Ternary alloy on the checkerboard lattice: how to share the energy among clusters

The infinite checkerboard lattice consists of the integer points (x, y) with x + y odd, with metric R² = x² + y². Only symmetries that also keep the grid of points with x and y both even count. Each site holds an atom X, Y or Z. An X or Y has the energy −μ, and a pair of them has V, labelled by its symmetry class and species. Z has no energy.

class | R² | example | pairs per site
1 | 2 | (1,0) to (0,1) | 2
2 | 4 | (−1,0) to (1,0) | 1

Bound the ground-state energy per site, E₀, for (V₁_XX, V₁_YY, V₁_XY, V₂_XX, V₂_YY, V₂_XY, μ_X, μ_Y) = (5, 3, 4, 1, 2, −2, 5, 9), (3, 1, −2, 2, 2, −1, 3, 4) and (4, 1, 4, 4, 2, 2, 6, 7).

With θ and P the fractions of sites and of ordered pairs that hold those species, the energy per site is E = 2V₁_XX P₁_XX + 2V₁_YY P₁_YY + 4V₁_XY P₁_XY + V₂_XX P₂_XX + V₂_YY P₂_YY + 2V₂_XY P₂_XY − μ_X θ_X − μ_Y θ_Y. If a cluster's energy ε averages to E over its symmetry images, then E₀ ≥ min ε. Equal shares divide each coefficient by the number of such terms in the cluster. Optimized shares, from a linear program, move weight between terms that are congruent under the lattice's symmetries. Consistent marginals also allow differences of congruent products that are not in H, which average to zero too. Every bound is checked exactly on all states. The clusters need not be nested, and a site's letter also stands for its value.

sites | cluster | terms in θ_X, θ_Y, P₁_XX, P₁_YY, P₁_XY, P₂_XX, P₂_YY, P₂_XY | states up to symmetry
4 | a (0,−1), b (−1,0), c (1,0), d (0,1) | 4, 4, 4, 4, 8, 2, 2, 4 | 21
5 | a (0,−1), b (2,−1), c (1,0), d (0,1), e (2,1) | 5, 5, 4, 4, 8, 2, 2, 4 | 81
6 | a (1,0), b (3,0), c (0,1), d (4,1), e (1,2), f (3,2) | 6, 6, 4, 4, 8, 2, 2, 4 | 216
7 | a (0,−1), b (2,−1), c (−1,0), d (1,0), e (3,0), f (0,1), g (2,1) | 7, 7, 8, 8, 16, 4, 4, 8 | 648

The 4-site cluster can be checked by hand. The table below lists its states up to symmetry, with their sums of the terms in θ_X, θ_Y, P₁_XX, P₁_YY, P₁_XY, P₂_XX, P₂_YY, P₂_XY, and their energies.
For (5, 3, 4, 1, 2, −2, 5, 9), equal shares for (θ_X, θ_Y, P₁_XX, P₁_YY, P₁_XY, P₂_XX, P₂_YY, P₂_XY) are (−5/4, −9/4, 5/2, 3/2, 2, 1/2, 1, −1), which gives ε₁ ≥ −9/2.
For (3, 1, −2, 2, 2, −1, 3, 4), equal shares are (−3/4, −1, 3/2, 1/2, −1, 1, 1, −1/2), which gives ε₂ ≥ −11/2.
For (4, 1, 4, 4, 2, 2, 6, 7), equal shares are (−3/2, −7/4, 2, 1/2, 2, 2, 1, 1), which gives ε₃ ≥ −13/4.

abcd | sums of its terms | 4ε₁ | 4ε₂ | 4ε₃
ZZZZ | 0, 0, 0, 0, 0, 0, 0, 0 | 0 | 0 | 0
ZZZX | 1, 0, 0, 0, 0, 0, 0, 0 | −5 | −3 | −6
ZZZY | 0, 1, 0, 0, 0, 0, 0, 0 | −9 | −4 | −7
ZZXX | 2, 0, 1, 0, 0, 0, 0, 0 | 0 | 0 | −4
ZZXY | 1, 1, 0, 0, 1, 0, 0, 0 | −6 | −11 | −5
ZZYY | 0, 2, 0, 1, 0, 0, 0, 0 | −12 | −6 | −12
ZXXZ | 2, 0, 0, 0, 0, 1, 0, 0 | −8 | −2 | −4
ZXXX | 3, 0, 2, 0, 0, 1, 0, 0 | 7 | 7 | 6
ZXXY | 2, 1, 0, 0, 2, 1, 0, 0 | −1 | −14 | 5
ZXYZ | 1, 1, 0, 0, 0, 0, 0, 1 | −18 | −9 | −9
ZXYX | 2, 1, 1, 0, 1, 0, 0, 1 | −5 | −10 | 1
ZXYY | 1, 2, 0, 1, 1, 0, 0, 1 | −13 | −15 | −6
ZYYZ | 0, 2, 0, 0, 0, 0, 1, 0 | −14 | −4 | −10
ZYYX | 1, 2, 0, 0, 2, 0, 1, 0 | −3 | −15 | 0
ZYYY | 0, 3, 0, 2, 0, 0, 1, 0 | −11 | −4 | −13
XXXX | 4, 0, 4, 0, 0, 2, 0, 0 | 24 | 20 | 24
XXXY | 3, 1, 2, 0, 2, 1, 0, 1 | 10 | −7 | 19
XXYY | 2, 2, 1, 1, 2, 0, 0, 2 | −4 | −18 | 8
XYYX | 2, 2, 0, 0, 4, 1, 1, 0 | 10 | −22 | 18
XYYY | 1, 3, 0, 2, 2, 0, 1, 1 | −4 | −17 | 1
YYYY | 0, 4, 0, 4, 0, 0, 2, 0 | −4 | 0 | −12

For (5, 3, 4, 1, 2, −2, 5, 9), take species Y at (1,0); species X at (1,2); otherwise species Z, with periods (2,2), (2,−2) (4-site √2×√2 cell). Its moments (θ_X, θ_Y, P₁_XX, P₁_YY, P₁_XY, P₂_XX, P₂_YY, P₂_XY) are (1/4, 1/4, 0, 0, 0, 0, 0, 1/4), so E₀ ≤ −9/2. The table gives a lowest state of each cluster under equal shares, and its lower bounds. Gaps, in brackets, are relative to the ordering energy (a uniformly random configuration’s energy minus this one’s), −11/9 + 9/2 = 59/18. Consistent marginals gain nothing over optimized shares on these clusters. An entry “same” repeats the bound to its left.

sites | lowest state | equal | optimized
4 | ZXYZ | −9/2 | same
5 | XXZYY | −38/5 (95%) | −9/2
6 | XYZZXY | −20/3 (66%) | −9/2
7 | XXZZZYY | −5 (15%) | −9/2

So E₀ = −9/2. On 5 sites equal shares pick XXZYY, which, averaged over the cluster's symmetries, gives ⟨cˣ⟩ = 0 but ⟨aˣ⟩ = 1/2 (aˣ is 1 if a holds X, and otherwise 0), although these are congruent.

For (3, 1, −2, 2, 2, −1, 3, 4), take species Y where x ≡ 1 mod 2; otherwise species X (2-site cell). Its moments are (1/2, 1/2, 0, 0, 1/2, 1/2, 1/2, 0), so E₀ ≤ −11/2. Gaps, in brackets, are relative to the ordering energy, −19/9 + 11/2 = 61/18. Consistent marginals gain nothing over optimized shares on these clusters.

sites | lowest state | equal | optimized
4 | XYYX | −11/2 | same
5 | YYXYY | −29/5 (8.9%) | −17/3 (4.9%)
6 | XYYXXY | −17/2 (89%) | same
7 | YYXXXYY | −39/7 (2.1%) | −11/2

So E₀ = −11/2. On 5 sites equal shares pick YYXYY, which gives ⟨aˣcʸ⟩ = 0 but ⟨aʸcˣ⟩ = 1.

For (4, 1, 4, 4, 2, 2, 6, 7), take species Z at (1,0); otherwise species Y, with periods (2,2), (2,−2) (4-site √2×√2 cell). Its moments are (0, 3/4, 0, 1/2, 0, 0, 1/2, 0), so E₀ ≤ −13/4. Gaps, in brackets, are relative to the ordering energy, −1/3 + 13/4 = 35/12. Consistent marginals gain nothing over optimized shares on these clusters.

sites | lowest state | equal | optimized
4 | ZYYY | −13/4 | same
5 | YYZYY | −18/5 (12%) | −10/3 (2.9%)
6 | ZYYYZY | −11/3 (14%) | −7/2 (8.6%)
7 | YYYZYYY | −4 (26%) | −13/4

So E₀ = −13/4. On 5 sites equal shares pick YYZYY, which gives ⟨cʸ⟩ = 0 but ⟨aʸ⟩ = 1.

The linear programs for the two largest clusters took 0.07 s on 6 sites and 0.2 s on 7 sites.